Handy–Bessis bounds for a superconducting island with Josephson energy −20 cos φ − 15 cos 3φ

A superconducting island has H = 4n² + V in units of its charging energy e²/2C, with V = −20 cos φ − 15 cos 3φ. The phase φ has period 2π, and n = −i d/dφ counts Cooper pairs, with no cut-off. V has a local minimum of −35.0 at φ = 0; local minima of −6.21 at φ ≈ ±1.95; local maxima of 6.21 at φ ≈ ±1.19; a local maximum of 35.0 at φ = π. Bound the lowest level, E₀.

Bounds, including derived ones, are rounded outwards (lower ones down, upper ones up). Widths come from the printed numbers.

The lowest state has no node, so cₜ = ∫ψ cos tφ dφ are the moments of a positive measure. For a test function h, (H − E)h = R with
  R = −4h″ + (−20 cos φ − 15 cos 3φ − E)h.
At E = E₀, ∫Rψ dφ = 0. Taking h = cos tφ gives
  −7.5cₜ₊₃ − 10cₜ₊₁ + [4t² − E]cₜ − 10cₜ₋₁ − 7.5cₜ₋₃ = 0
With c₀ = 1, in terms of E, c₁ and c₂,
  c₃ = (−E − 20c₁)/15
  c₄ = (−20 + 8c₁ − 2Ec₁ − 35c₂)/15
  c₅ = (4E − 25c₁ + 96c₂ − 6Ec₂)/45
  c₆ = (175 − 72E + 2E² − 1600c₁ + 80Ec₁ + 400c₂)/225
  c₇ = (−7680 + 100E + 4097c₁ − 816Ec₁ + 12E²c₁ − 15360c₂ + 330Ec₂)/675

Their Toeplitz matrix must be positive. Where that fails, some h has R > 0, which the integral above forbids at E₀. At E = −26,
  h = 2.6 + cos 3φ
  h″ = −9 cos 3φ
  R = 60.1 − 52 cos φ − 10 cos 2φ + 23 cos 3φ − 10 cos 4φ − 7.5 cos 6φ
R is positive, with minimum 3.6 at φ = 0. As h > 0 too, the local energy E + R/h exceeds E, and E₀ > −26 (Barta).
At E = −19.9,
  h = 67.2 + 40 cos φ + 52 cos 2φ + 20 cos 3φ + 8 cos 4φ + 5 cos 5φ + cos 7φ
  h″ = −40 cos φ − 208 cos 2φ − 180 cos 3φ − 128 cos 4φ − 125 cos 5φ − 49 cos 7φ
  R = 787.28 − 1358 cos φ + 929.3 cos 2φ − 490 cos 3φ + 113.7 cos 4φ + 129.5 cos 5φ − 210 cos 6φ + 155.9 cos 7φ − 47.5 cos 8φ − 7.5 cos 10φ
R is positive, with minimum 1.5 at φ ≈ ±0.549. Also h > 0, so E₀ > −19.9.
At E = −18,
  h = 4.7 − 20 cos φ − 4 cos 3φ − cos 5φ
  h″ = 20 cos φ + 36 cos 3φ + 25 cos 5φ
  R = 314.6 − 534 cos φ + 397.5 cos 2φ − 286.5 cos 3φ + 200 cos 4φ − 118 cos 5φ + 40 cos 6φ + 7.5 cos 8φ
R is positive, with minimum 2.0 at φ ≈ ±0.377. Here h changes sign at φ ≈ ±1.19. Kept only where h < 0, so that hR < 0, the test function is a trial state of energy below E, so E₀ < −18.
At E = −19.5,
  h = −35.5 − 93 cos φ − 37 cos 2φ − 27 cos 3φ − 7 cos 4φ − 6 cos 5φ − cos 7φ
  h″ = 93 cos φ + 148 cos 2φ + 243 cos 3φ + 112 cos 4φ + 150 cos 5φ + 49 cos 7φ
  R = 440.25 − 775.5 cos φ + 629 cos 2φ − 526 cos 3φ + 450.5 cos 4φ − 369.5 cos 5φ + 272.5 cos 6φ − 163 cos 7φ + 55 cos 8φ + 7.5 cos 10φ
R is positive, with minimum 0.60 at φ ≈ ±0.929. Here h changes sign at φ ≈ ±1.74, so E₀ < −19.5.
The table has the best bounds found as more moments are used, each with an exactly checked h. Diagonalization guides the search for E. The interval's width is relative to the first excitation energy, E₁ − E₀ ≈ 21.8.

moments up to | largest parity block | E₀ | width | seconds
harmonic 4 | 3 | [−34, 8] | 1.9 | 0.04
harmonic 6 | 4 | [−23.9, −6] | 0.82 | 0.04
harmonic 8 | 5 | [−20.8, −18.4] | 0.11 | 0.05
harmonic 10 | 6 | [−19.81, −19.52] | 0.013 | 0.05
harmonic 12 | 7 | [−19.681, −19.654] | 0.0012 | 0.06
harmonic 14 | 8 | [−19.6685, −19.6666] | 8.7×10⁻⁵ | 0.07
harmonic 16 | 9 | [−19.667616, −19.667517] | 4.5×10⁻⁶ | 0.09
harmonic 20 | 11 | [−19.6675665, −19.6675663] | 9.2×10⁻⁹ | 0.1

Let E* be the lowest level for V = −20 cos φ − 7.5 cos 3φ. With test functions h,
  R = −4h″ + (−20 cos φ − 7.5 cos 3φ − E)h
  −3.75cₜ₊₃ − 10cₜ₊₁ + [4t² − E]cₜ − 10cₜ₋₁ − 3.75cₜ₋₃ = 0
  c₃ = (−2E − 40c₁)/15
  c₄ = (−40 + 16c₁ − 4Ec₁ − 55c₂)/15
  c₅ = (16E + 155c₁ + 192c₂ − 12Ec₂)/45
At E = −16.9,
  h = 19.8 + 9 cos φ + 10 cos 2φ + 5 cos 3φ + cos 5φ
  h″ = −9 cos φ − 40 cos 2φ − 45 cos 3φ − 25 cos 5φ
  R = 225.87 − 345.4 cos φ + 151.5 cos 2φ + 16 cos 3φ − 93.75 cos 4φ + 79.4 cos 5φ − 28.75 cos 6φ − 3.75 cos 8φ
R is positive, with minimum 1.1 at φ = 0. Also h > 0, so E* > −16.9.
At E = −15.7,
  h = −3.8 − 28 cos φ − 4 cos 2φ − 6 cos 3φ − cos 5φ
  h″ = 28 cos φ + 16 cos 2φ + 54 cos 3φ + 25 cos 5φ
  R = 242.84 − 420.6 cos φ + 321.95 cos 2φ − 241.7 cos 3φ + 175 cos 4φ − 100.7 cos 5φ + 32.5 cos 6φ + 3.75 cos 8φ
R is positive, with minimum 1.2 at φ ≈ ±0.386. Here h changes sign at φ ≈ ±1.56, so E* < −15.7.
Moments up to harmonic 20 put E* in [−16.2734983, −16.2734981], and E* − E₀ in [3.3940680, 3.3940684].